Pairing of 22 active neutrons in orbits of a spherical Nilsson potential: quasi-spin bounds

Above a frozen core, the model keeps four levels (0i13/2, 1f5/2, 2p1/2, 1g9/2) at ε = 0, 0.7, 1.4, 4.7 MeV, with room for Ω = 7, 3, 1, 5 time-reversed pairs. All 22 neutrons are paired (seniority 0). With p_j pairs in level j, and S₊ = Σ S_j₊ creating a pair in any state,
H = 1.4 p₂ + 2.8 p₃ + 9.4 p₄ − G S₊S₋, G = 0.15 MeV.
Bound the lowest energy E in this sector.

Bounds are rounded outwards (lower ones down, upper ones up), and the terms that go into them to the safe side. Gaps come from the printed numbers, unless stated otherwise.

The levels are quasi-spins 7/2, 3/2, 1/2, 5/2, with S_j₊S_j₋ = p_j(Ω_j − p_j + 1). The Fermi sea p = (7, 3, 1, 0) gives E ≤ 7 − 0.15·(7·1 + 3·1 + 1·1) = 5.35. The total quasi-spin is ≤ 8, so its Casimir gives S₊S₋ ≤ 11·6 = 66 and E ≥ 7 − 0.15·66 = −2.9. The state φ that attains 66 fills each level to 11/16, and has energy (11/16)·54 − 9.9 ≤ 27.2250.

Schur complement. The state φ draws 11 of 16 places without replacement, so its energy variance is (11·5/15)·[455.52/16 − (54/16)²] ≤ 62.62438. Orthogonal to φ the quasi-spin is ≤ 7, so S₊S₋ ≤ 10·5 and H ≥ 7 − 0.15·50 = −0.5. The lower root of (27.225 − E)(−0.5 − E) = 62.62438 gives E ≥ −2.5998.

Barta. No off-diagonal element of H is positive, so E is at least the least local energy Hψ/ψ of any ψ > 0. With the amplitude Π x_j^p_j on each placement of the 11 pairs, Hψ/ψ = Σ 2ε_j p_j − G[11 + (Σ p_j/x_j)(Σ (Ω_j − p_j) x_j)]. For x = 1, 0.86, 0.73, 0.088, the five lowest of the 32 fillings p and the highest are
(7, 3, 1, 0): 7 − 0.15·(11 + 11.85824·0.44) ≥ 4.5673
(2, 3, 1, 5): 54 − 0.15·(11 + 63.67642·5) ≥ 4.5926
(3, 3, 0, 5): 51.2 − 0.15·(11 + (29944/473)·4.73) ≥ 4.6340
(3, 2, 1, 5): 52.6 − 0.15·(11 + 63.51363·4.86) ≥ 4.6485
(4, 2, 0, 5): 49.8 − 0.15·(11 + 63.14377·4.59) ≥ 4.6755
(4, 3, 1, 3): 35.2 − 0.15·(11 + 42.94915·3.176) ≥ 13.0890
So E ≥ 4.5673.

Pair vibrations (RPA). Close the lowest three levels, with eleven pairs and energy 7. Let b = S_j₋/√Ω_j above and S_j₊/√Ω_j below. Then b†b is at most the number of excitations and [b, b†] ≤ 1, so Bogoliubov's sum of squares for true bosons, if stable, still bounds H from below. The modes solve
7/z + 3/(z − 1.4) + 1/(z − 2.8) + 5/(9.4 − z) = 1/0.15.
At z = 3.27369 the left side is at most 2.13826 + 1.60112 + 2.11109 + 0.81616 < 1/0.15, so this chemical potential is stable, and the roots below that are ≤ 0.65955, 2.12193 and 3.27369. Their shifts from the closed levels give the zero-point energy, so E ≥ 7 − (0.65955 − 0) − (2.12193 − 1.4) − (3.27369 − 2.8) ≥ 5.1448.

Cauchy–Schwarz. Here the hole ordering S₊S₋ = S₋S₊ + 6 does better. With weights w = 0.118852, 0.060529, 0.024857, 0.795762 of sum 1, S₋S₊ ≤ Σ S_j₋S_j₊/w_j, so H ≥ Σ f_j(p_j) − 0.9 with convex f_j:
f₁ = −(0.15/0.118852)(p + 1)(7 − p), increments −6.3104, −3.7862, −1.2621, 1.2621, 3.7862, 6.3104, 8.8345
f₂ = 1.4 p − (0.15/0.060529)(p + 1)(3 − p), increments −1.0782, 3.8782, 8.8345
f₃ = 2.8 p − (0.15/0.024857)(p + 1)(1 − p), increments 8.8345
f₄ = 9.4 p − (0.15/0.795762)(p + 1)(5 − p), increments 8.8345, 9.2115, 9.5885, 9.9655, 10.3425
The 11 smallest increments end at 8.8345 (next: 8.8345) and give p = (7, 3, 0, 1), so E ≥ 0 + 4.2 − 6.03452 + 7.89201 − 0.9 ≥ 5.15749.

The projected BCS state (S₁₊ + 0.84 S₂₊ + 0.69 S₃₊ + 0.021 S₄₊)¹¹|0⟩/11! has a squared norm of about 0.172, the t¹¹ coefficient of (1 + t)⁷ (1 + 0.7056 t)³ (1 + 0.4761 t) (1 + 0.000441 t)⁵. It has ⟨p⟩ ≈ 6.98, 2.99, 0.995, 0.0289 and, from unrounded values, Σ 2ε_j⟨p_j⟩ ≤ 7.246054 and ⟨S₊S₋⟩ ≥ 13.903127, so E ≤ 7.246054 − 0.15·13.903127 ≤ 5.16059. Barta's least and greatest local energies Hψ/ψ for a converged ψ > 0 (32 components, 10 ms) give 5.15883 ≤ E ≤ 5.15884, with ⟨p⟩ ≈ 6.98, 2.99, 0.995, 0.0303. That upper bound is a gain of 0.19116 MeV on the sea, of which this projected state misses 0.92%.

The column G = 0.15 gives the gap from each lower bound above to 5.15884, as a share of that gain. The other two use their own gains, and retuned, unrounded bounds.
method | G = 0.0375 | G = 0.15 | G = 0.6 | time
Casimir | 21560% | 4216% | 229% | <1 ms
Schur | 36129% | 4059% | 160% | <1 ms
Barta | 381% | 309% | 28% | 60 ms
bosons | 1.0% | 7.3% | 94% | 50 ms
Cauchy–Schwarz | 0.020% | 0.71% | 50% | 50 ms